Free energy of the lattice gas with at most two particles to a bond on the medial trellis lattice

The infinite medial trellis lattice has sites A to E in each cell (x,y). The bonds are A–B, A–B(1,0), A–D(1,−1), A–E(0,−1), B–C, B–C(−1,0), C–D, C–E, D–E, D–E(−1,0) and their translates, where a bare letter means cell 0. Each site holds n = 0 to 2 particles, and cᵢⱼ is 1 if nᵢ + nⱼ > 2 and otherwise 0. The Boltzmann weight has a factor (1 − cᵢⱼ) for each bond and (3/2)^nᵢ for each site. Z sums these weights on a box of N sites with free boundaries. Bound p = lim (ln Z)/N, which is −βf per site.

Bounds are rounded outwards (lower ones down, upper ones up). Gaps and percentages come from the printed numbers.

Give the states 0, 1, 2 independent probabilities (2/5, 3/5, 0) on every site, which breaks no exclusion. By Gibbs–Bogoliubov, p is at least any state's entropy plus its mean log weight, here 0.6730 + (3/5) ln(3/2), so p ≥ 0.9162.

Order the sites by y, then x, then letter, and write the weight as a product of one factor W per site, which depends on that site and on a few earlier ones, its shield. Summing over the last site turns its W into a number R(shield), and so on backwards, so each site multiplies Z by between min R and max R. Moving a positive factor from some sites in one W to their translates in another leaves p unchanged, and can make R more even. Each site is numbered 0, and its shield 1, 2, … is the first k of its list, but always includes those before the semicolon, with which it interacts.
A: D(1,−1), E(0,−1); A(−1,0), C(−1,0), D(2,−1), E(1,−1), E(−1,0)
B: A, C(−1,0), A(−1,0); E(−1,0), D(2,−1), E(1,−1), D(3,−1)
C: B; E(−1,0), A, D(2,−1), E(1,−1), D(3,−1), E(2,−1)
D: C, E(−1,0); D(−1,0), E(−2,0), A, D(2,−1), E(1,−1)
E: D, C; A, E(−1,0), D(2,−1), E(1,−1), D(3,−1)
States that break an exclusion within the shield cannot occur, and are left out.

With nothing moved, only the sites that interact with site 0 matter.
A: With the exclusion already obeyed on 1–2, W = (1 − c₀₁)(1 − c₀₂) · (3/2)^n₀, so R(00) = 1 + 3/2 + 9/4 = 19/4, R(01) = R(10) = R(11) = 1 + 3/2 = 5/2, R(02) = R(20) = 1.
B: W = (1 − c₀₁)(1 − c₀₂)(1 − c₀₃) · (3/2)^n₀, so R(000) = 1 + 3/2 + 9/4 = 19/4, R(001) = R(010) = R(011) = R(100) = R(101) = R(110) = R(111) = 1 + 3/2 = 5/2, and otherwise R = 1.
C: W = (1 − c₀₁) · (3/2)^n₀, so R(0) = 1 + 3/2 + 9/4 = 19/4, R(1) = 1 + 3/2 = 5/2, R(2) = 1.
D: W = (1 − c₀₁)(1 − c₀₂) · (3/2)^n₀, so R(00) = 1 + 3/2 + 9/4 = 19/4, R(01) = R(10) = R(11) = 1 + 3/2 = 5/2, and otherwise R = 1.
E: With the exclusion already obeyed on 1–2, W = (1 − c₀₁)(1 − c₀₂) · (3/2)^n₀, so R(00) = 1 + 3/2 + 9/4 = 19/4, R(01) = R(10) = R(11) = 1 + 3/2 = 5/2, R(02) = R(20) = 1.
Hence 1 × 1 × 1 × 1 × 1 ≤ e^(5p) ≤ 19/4 × 19/4 × 19/4 × 19/4 × 19/4, and 0.000 ≤ p ≤ 1.559.

At k = 1, move factors from 1 of A to 0 of D; 2 of A to 0 of E; 1 of C to 0 of B; 1 of D to 0 of C; 2 of D to 0 of E; 2 of E to 0 of C; 1 of E to 0 of D and 1,2 of A to 0,2 of D.
A: With the exclusion already obeyed on 1–2, W = (1 − c₀₁)(1 − c₀₂) · (3/2)^n₀ · (9/4)^(n₁ − n₁n₂ + n₂), so R(00) = 1 + 3/2 + 9/4 = 19/4, R(01) = R(10) = R(11) = 9/4 + 27/8 = 45/8, R(02) = R(20) = 81/16.
B: W = (1 − c₀₁)(1 − c₀₂)(1 − c₀₃) · (3/2)^n₀ · (7/9)^(n₀²), so R(000) = 1 + 1.167 + 0.823 = 2.990, R(001) = R(010) = R(011) = R(100) = R(101) = R(110) = R(111) = 1 + 1.167 = 2.167, and otherwise R = 1.000.
C: W = (1 − c₀₁) · (3/2)^n₀ · (9/7)^(n₁²) · (6/7)^(2n₀²), so R(0) = 1 + 1.102 + 0.656 = 2.758, R(1) = 1.286 + 1.417 = 2.703, R(2) = 2.733.
D: W = (1 − c₀₁)(1 − c₀₂) · (3/2)^n₀ · (4/9)^(n₀ − n₀n₂) · (7/6)^(−n₀² + n₁² + n₂²), so R(00) = 1 + 0.571 + 0.240 = 1.811, R(01) = 2.667, R(02) = R(20) = 1.853, R(10) = 1.833, R(11) = 3.111, R(12) = R(21) = 2.161, R(22) = 3.432.
E: With the exclusion already obeyed on 1–2, W = (1 − c₀₁)(1 − c₀₂) · (3/2)^n₀ · (4/9)^n₀ · (6/7)^(n₀² − n₁² − n₂²), so R(00) = 1 + 0.571 + 0.240 = 1.811, R(01) = R(10) = 1.1667 + 0.6667 ≈ 1.833, R(02) = R(20) = 1.853, R(11) = 1.361 + 0.778 = 2.139.
Hence, rounding outwards, 19/4 × 1.000 × 2.702 × 1.811 × 1.811 ≤ e^(5p) ≤ 45/8 × 2.991 × 2.758 × 3.433 × 2.139, and 0.747 ≤ p ≤ 1.167.

Next, arbitrary moved factors are optimized for each side separately, the lower one by a local search. The upper bound is then the Markov entropy decomposition, which replaces the entropy per site by that of a site given its shield. Gaps are relative to Δ ≈ 0.943, the midpoint of the best bounds.
k | shield states | p ≥ | p ≤ | gap/Δ | time
1 | 51 | 0.930 | 0.994 | 6.8% | 0.2 s
2 | 57 | 0.935 | 0.982 | 5.0% | 0.2 s
3 | 99 | 0.935 | 0.959 | 2.5% | 0.3 s
4 | 246 | 0.9407 | 0.9477 | 0.74% | 0.4 s
5 | 684 | 0.9414 | 0.9455 | 0.43% | 1 s
6 | 1,557 | 0.9420 | 0.9441 | 0.22% | 4 s
7 | 3,600 | 0.94251 | 0.94313 | 0.066% | 39 s

The Bethe approximation, 0.94360, lies 0.050% of Δ above the best upper bound. At k = 4, the upper bound is 1.559 with nothing moved, 1.0150 with one-site factors, 0.9549 with pairs and 0.9477 with triples, as with all factors.

The local distribution that attains the k = 7 upper bound has, uncertified, ⟨nᵢ⟩ = 0.577, against 0.600 in the product state. With the weight (3/2)^(nᵢ) changed to w^(nᵢ), the bounds on p are these.
w | product state ≥ | k = 4 ≥ | k = 4 ≤
8/7 | 0.761 | 0.7921 | 0.7979
5/4 | 0.810 | 0.8392 | 0.8455
4/3 | 0.847 | 0.8743 | 0.8809
3/2 | 0.916 | 0.9407 | 0.9477
5/3 | 0.980 | 1.0028 | 1.0101
2 | 1.098 | 1.1164 | 1.1237
3 | 1.386 | 1.3923 | 1.4019